Certified bond orders and charges of a C₈H₈ hydrocarbon with one triangle in the Pariser–Parr–Pople model

The molecule is C₈H₈, with the SMILES C=CC(=C)C=C1C=C1. Its eight carbons, numbered in that order, have one π orbital each, and the eight bonds are 1–2–3–4, 5–6–7–8, 3–5 and 6–8. The Hamiltonian is H = −Σ tᵢⱼhᵢⱼ + U Σ nᵢ↑nᵢ↓ + Σ Vᵢⱼ(nᵢ − 1)(nⱼ − 1), where hᵢⱼ = Σσ (c†ᵢσ cⱼσ + h.c.) hops along a bond. The hopping tᵢⱼ is 2.2 eV on 2–3, 3–5, 6–7 and 6–8, and 2.6 eV on the other bonds, with U = 8 eV. The geometry is idealized as flat, with bonds of 1.4 Å, regular rings, radial bonds from the rings and 120° angles in the chains; 1–2–3–5, 2–3–5–6 and 3–5–6–8 are trans. The last sum has each pair of atoms once. At r Å apart, Vᵢⱼ is the screened form U/(2√(1 + 0.6117r²)) rounded to 0.01 eV, which at the shortest distances gives 2.70 eV at 1.40 Å, 1.87 eV at 2.42 Å and 1.71 eV at 2.70 Å.

Consider the lowest state of this finite lattice model with eight π electrons and total spin S = Sᶻ = 0, or the equal mixture if there are several. We bound its expectation values of 12 local operators X, such as h₁₂, n₅, n₇↑n₇↓ and S₁·S₂. A bond's order is ⟨hᵢⱼ⟩/2.

Bounds are rounded outwards (lower ones down, upper ones up, after a tiny safety margin that can shift even round values). Ratios and percentages come from the printed numbers.

The Hückel levels are −5.352, −4.167, −2.065, −0.661, 1.766, 2.600, 3.173 and 4.706 eV, so eight free electrons close a shell below a gap of 2.427 eV. Atom by atom, the frontier orbitals are (0.13, 0.03, −0.15, −0.57, 0.60, 0.28, −0.31, −0.31) at −0.661 eV and (0.57, −0.39, −0.36, 0.53, 0.05, 0.27, −0.14, −0.14) at 1.766 eV. A Lanczos vector of spin 0 over 4900 determinants shows that the lowest singlet has ⟨H⟩ ≤ −15.4397 eV, against −13.4938 eV for the best determinant found, a correlation energy of 1.9459 eV. So that singlet's ⟨X⟩ lies between the least and greatest values over all moments that obey its ceiling on ⟨H⟩, make ⟨A†B⟩ a positive semidefinite matrix, and have ⟨A†Z⟩ = 0 for Z = Σnᵢ − 8 and the total Sᶻ and S⁺. They are also invariant under spin rotations. A and B run over 1, cᵢσ, nᵢ, nᵢ↑nᵢ↓, cᵢ↑cᵢ↓ and the spins Sᵢ and the families below, together with adjoints, spin-rotated images and i ↔ j.

level | added | moments | ⟨H⟩ ≥ | room under the ceiling | room/correlation energy | seconds for all X
1 | nᵢ↓cᵢ↑ on the 8 atoms | 296 | −16.7750 | 1.3353 | 69% | 2.2
2 | c†ᵢσ cⱼσ′ and cᵢσ cⱼσ′ on the 8 bonds | 617 | −15.8378 | 0.3981 | 20% | 9.1
3 | Sᶻᵢcⱼ↑ + S⁻ᵢcⱼ↓ on the 8 bonds; nᵢcⱼ↑ on the 8 bonds; c†ⱼ↓cᵢ↑cᵢ↓ on the 8 bonds | 1844 | −15.5063 | 0.0666 | 3.4% | 92
4 | stationarity conditions, ⟨[H, A†B]⟩ = 0, true of any eigenstate, for A and B of the form cᵢ↑ or nᵢ↓cᵢ↑ | 1947 | −15.5063 | 0.0666 | 3.4% | 93

Each end of each interval on ⟨X⟩ has its own verified certificate.

X | free electrons | level 1 | level 2 | level 3 | level 4 | trial state
h₁₂ | 1.865 | [0.63, 2.00] | [1.15, 1.93] | [1.505, 1.812] | [1.505, 1.812] | 1.692
h₂₃ | 0.714 | [−0.19, 1.56] | [0.22, 1.22] | [0.451, 0.860] | [0.451, 0.860] | 0.629
h₃₄ | 1.648 | [0.41, 1.96] | [0.98, 1.82] | [1.373, 1.704] | [1.373, 1.703] | 1.581
h₃₅ | 0.851 | [−0.15, 1.63] | [0.29, 1.28] | [0.503, 0.914] | [0.504, 0.913] | 0.679
h₆₇ | 0.861 | [−0.22, 1.62] | [0.07, 1.21] | [0.363, 0.809] | [0.426, 0.735] | 0.568
h₁₂ − h₆₇ | 1.004 | [−0.43, 2.01] | [0.27, 1.68] | [0.815, 1.360] | [0.870, 1.309] | 1.124
n₅ | 1.317 | [0.59, 1.58] | [0.84, 1.38] | [1.010, 1.224] | [1.071, 1.160] | 1.119
n₇ | 0.833 | [0.44, 1.40] | [0.64, 1.19] | [0.809, 1.023] | [0.875, 0.962] | 0.918
n₅↑n₅↓ | 0.433 | [−0.01, 0.61] | [0.05, 0.43] | [0.155, 0.308] | [0.177, 0.279] | 0.231
n₇↑n₇↓ | 0.173 | [0.00, 0.44] | [0.02, 0.28] | [0.072, 0.176] | [0.092, 0.149] | 0.120
S₁·S₂ | −0.326 | [−0.71, 0.71] | [−0.62, −0.30] | [−0.542, −0.418] | [−0.542, −0.418] | −0.487
S₆·S₇ | −0.070 | [−0.68, 0.68] | [−0.31, 0.15] | [−0.118, 0.042] | [−0.114, 0.039] | −0.027

Level 2 proves that bond 1–2 has a higher order than 6–7. Level 3 proves that the interaction lowers ⟨S₁·S₂⟩ and that atom 5 has a negative π charge. Level 4 proves that the interaction lowers ⟨n₇↑n₇↓⟩ and that atom 7 has a positive π charge. Subtracting level 4's intervals of h₁₂ and h₆₇ would give [0.770, 1.386], 1.40 times as wide as bounding the difference itself. Stationarity narrows the intervals by 0% for S₁·S₂ up to 59% for n₇.

A worse trial state raises the ceiling. At level 3 the interval for h₆₇ then grows like this:

ceiling raised by | room | interval | width/√room
0 | 0.0666 | [0.363, 0.809] | 1.7
0.07 | 0.1366 | [0.277, 0.908] | 1.7
0.2 | 0.2666 | [0.169, 1.038] | 1.7
1 | 1.0666 | [−0.188, 1.469] | 1.6

From the first row to the third, the width goes as the room to the power 0.48, near the ½ expected if the least energy at fixed ⟨X⟩ is quadratic in ⟨X⟩.